Weighted clusters for the spin-1 XXZ model on a partly triangle-decorated trellis lattice, J = (1, 0.3, 1, 0.4), Δ = 3

Spins 1 sit on the infinite trellis lattice with an extra site joined to both ends of each bond of one kind. Its 2D cell has four sites (A1, A2, B1, B2), and A1(1,0) is A1 shifted by (1,0) cells. Each cell's nine bonds form four symmetry classes:
class 1, J₁ = 1: A1–A1(1,0), A2–A2(1,0) (original bonds, making chains)
class 2, J₂ = 0.3: A1–A2, A1–A2(1,0) (original bonds, making chains)
class 3, J₃ = 1: A1–B1, A1–B2, A2–B1(−1,0), A2–B2 (making chains)
class 4, J₄ = 0.4: A1–A2(0,1) (original bonds, making dimers)
H = Σ J (SˣᵢSˣⱼ + SʸᵢSʸⱼ + Δ SᶻᵢSᶻⱼ) counts each bond once, with Δ = 3 and ħ = 1. Bound the ground-state energy per site, e.

Bounds are rounded outwards (lower ones down, upper ones up), and the levels in the term-by-term sum down. Unless stated otherwise, gaps and percentages come from the printed numbers.

Let t₁, t₂, t₃, t₄ be the means of ⟨SˣSˣ + SʸSʸ⟩ over each class and z₁, z₂, z₃, z₄ those of ⟨SᶻSᶻ⟩ over each class. Then e = 0.5 t₁ + 0.15 t₂ + t₃ + 0.1 t₄ + 1.5 z₁ + 0.45 z₂ + 3z₃ + 0.3 z₄. One bond splits by its total Sᶻ, with levels −1.5 ± √4.25, −3, −1, 1, 3 in classes 1 and 3; −0.45 ± √0.3825, −0.9, −0.3, 0.3, 0.9 in class 2; −0.6 ± √0.68, −1.2, −0.4, 0.4, 1.2 in class 4. Term by term, e ≥ −(3/2) × 3.5616 − (1/2) × 1.0685 − (1/4) × 1.4247 > −6.2329.

Any state bounds e from above. These repeat a unit along the given cell vectors, perhaps with commuting or disjoint gates on top, so that interval arithmetic can evaluate them on the infinite lattice.
optimized unit | repeated by | e ≤
16 unentangled spins | (2,0) (0,2) | −3.3320
eight spins with 18 commuting gates exp(−iθSᶻSᶻ), one a bond, in local axes | (2,0) (1,−1) | −3.4200
one 8-site cluster | (2,0) (1,−1) | −3.4122
one 8-site cluster joined by two 3-site gates | (2,0) (1,−1) | −3.4364

For Anderson's cluster bound, spread one cell's total couplings, 2 for t₁, 0.6 for t₂, 4 for t₃, 0.4 for t₄, 6 for z₁, 1.8 for z₂, 12 for z₃ and 1.2 for z₄, over the matching terms in a cluster, to make an operator W. Averaged over its symmetry copies, ⟨W⟩ = 4e in the ground state, so e ≥ λ/4 for its lowest eigenvalue λ. The weights can be tuned, and other terms added with weights that cancel over equivalent places, since neither changes that average. These are four of 22 clusters tried with tuned weights, each the best trade-off of bound and simplicity in its size range, except III, picked as a weaker contrast:
I, a class-3 bond with four of its six neighbours: A1, B1, A2(1,0), A1(1,0), B2, A2(0,1)
II, a class-3 bond with five of its six neighbours: A1, B1, A2(1,0), A2, B2, A1(1,0), A2(0,1)
III, B1 with its two neighbours and four further sites: B1, A1, A2(1,0), A1(−1,0), A2(2,0), A2(0,1), A1(1,−1)
IV, a class-3 bond with its six neighbours and one further site: A1, B1, A2(1,0), A2, B2, A1(1,0), A1(−1,0), A2(0,1), B2(1,0)

The table has certified lower bounds on e, with the number of free weights in brackets. The gap is from a row's best bound to the best trial state's energy, relative to that energy's magnitude, 3.4364.
cluster | sites | bonds by class | equal weights | tuned weights | added one- and two-site terms | added three-site terms | gap | seconds
I | 6 | 1+2+3+1 | −4.9821 | −3.6841 (6) | −3.5495 (19) | −3.5386 (41) | 3.0% | 0.6
II | 7 | 2+3+4+1 | −3.8651 | −3.6036 (12) | −3.5427 (35) | −3.5293 (131) | 2.7% | 9
III | 7 | 2+1+2+2 | −4.5598 | none free | −4.5286 (2) | none free | 32% | 0.4
IV | 9 | 3+4+6+1 | −3.9967 | −3.5201 (20) | −3.4664 (70) | not run | 0.87% | 35
On IV, tuned weights close 85% of the gap from −3.9967 and added one- and two-site terms 9.6%. The 6 sites of I beat the 7 of III by 0.99.

Number the sites of I from 1 to 6. Each row's terms share its weight evenly.
for | terms | equal weight | mean in a ground state of that W | tuned weight
t₁ | 1–4 | 2 | −0.268 | 2
t₂ | 1–3 | 0.3 | 0.033 | 0.4
t₂ | 3–4 | 0.3 | −0.066 | 0.2
t₃ | 1–2 | 4/3 | −0.147 | 1.9
t₃ | 1–5 | 4/3 | −0.191 | 1.7
t₃ | 2–3 | 4/3 | −0.337 | 0.4
t₄ | 1–6 | 0.4 | −0.057 | 0.4
z₁ | 1–4 | 6 | −0.966 | 6
z₂ | 1–3 | 0.9 | 0.938 | 3.7
z₂ | 3–4 | 0.9 | −0.953 | −1.9
z₃ | 1–2 | 4 | −0.939 | 6.2
z₃ | 1–5 | 4 | −0.967 | 0.2
z₃ | 2–3 | 4 | −0.966 | 5.6
z₄ | 1–6 | 1.2 | −0.966 | 1.2
Equal weights let z₂ be −0.953 on 3–4 but 0.938 on the equivalent 1–3. Tuning gives these two terms the weights −1.9 and 3.7, and both means become 0.027 in a mixture of the tuned W's lowest states. For total Sᶻ = 0, 1, 2, 3, 4, W's lowest levels are −14.2581, −14.6444, −14.7421, −14.7308, −14.3067, and no other sector goes below the least of them. With these rounded weights, interval Cholesky factorization proves W ≥ −14.7422, so e ≥ −3.6856. The table's −3.6841 comes from a separate certificate, with the weights tuned to seven decimals.

That optimum still tells apart operators that the lattice makes equivalent. Added terms equalize the sets (a), (b) and (c) in turn, each the best of up to four tried, using six of the 13 further free weights.
set | added terms | mean just before its turn | weight
(a) | Sᶻ₂Sᶻ₄ | 0.444 | 1.92
(a) | Sᶻ₃Sᶻ₅ | −0.273 | −1.92
(b) | (Sᶻ₁)² | 0.883 | −6.4
(b) | (Sᶻ₃)² | 0.904 | 3.91
(b) | (Sᶻ₄)² | 0.938 | 1.85
(b) | (Sᶻ₆)² | 0.995 | 0.64
(c) | (Sᶻ₁)²(Sᶻ₂)² | 0.551 | 4.04
(c) | (Sᶻ₁)²(Sᶻ₅)² | 0.548 | −0.06
(c) | (Sᶻ₂)²(Sᶻ₃)² | 0.520 | −3.98
The 14 earlier weights are now 2, 0.59, 0.01, 1.93, 1.96, 0.11, 0.4, 6, 1.86, −0.06, 6.14, 2.11, 3.75, 1.2. With this rounding, W ≥ −14.2934, so e ≥ −3.5734, a gain of 0.1122. With unrounded weights, the three steps bring 52%, 27% and 21% of the gain. The table's −3.5495 comes from a separate certificate, with all 19 free weights tuned to seven decimals.

The best lower bound is the table's entry for IV with added one- and two-site terms, whose certificate isn't printed. So −3.4664 ≤ e ≤ −3.4364, which is 0.1044 to 0.1344 below the unentangled state's −3.3320.
uncertified mean | optimum of cluster IV | best trial state | difference × coefficient in e
t₁ | −0.2104 | −0.1227 | 0.0439
t₂ | 0.0019 | 0.0032 | 0.0002
t₃ | −0.2574 | −0.2131 | 0.0443
t₄ | −0.1237 | 0.0000 | 0.0124
z₁ | −0.9041 | −0.9400 | −0.0539
z₂ | 0.0120 | 0.0002 | −0.0053
z₃ | −0.4911 | −0.4906 | 0.0015
z₄ | −0.8921 | −0.9359 | −0.0131
The last column adds up to 0.0300, which is cluster IV's gap.

Retuning cluster II, without added terms, at other values of Δ gives these bounds, beside some of its uncertified means:
Δ | e ≥ | z₁ | z₂ | z₃ | z₄
0 | −1.4678 | −0.20 | −0.004 | −0.13 | −0.04
1 | −1.8256 | −0.47 | 0.05 | −0.35 | −0.29
2 | −2.6380 | −0.75 | 0.05 | −0.48 | −0.73
4 | −4.6281 | −0.92 | 0.02 | −0.49 | −0.92
5 | −5.6816 | −0.95 | 0.01 | −0.50 | −0.95
7 | −7.8285 | −0.97 | 0.01 | −0.50 | −0.97
Used as a trial state at another Δ, the original ground state has energy e + (0.5 z₁ + 0.15 z₂ + z₃ + 0.1 z₄)(Δ − 3), which can't be below that row's bound. Since e ≤ −3.4364, Δ = 7 gives 0.5 z₁ + 0.15 z₂ + z₃ + 0.1 z₄ ≥ (−7.8285 + 3.4364)/4 ≥ −1.099 and Δ = 1 gives 0.5 z₁ + 0.15 z₂ + z₃ + 0.1 z₄ ≤ (−1.8256 + 3.4364)/(−2) ≤ −0.805.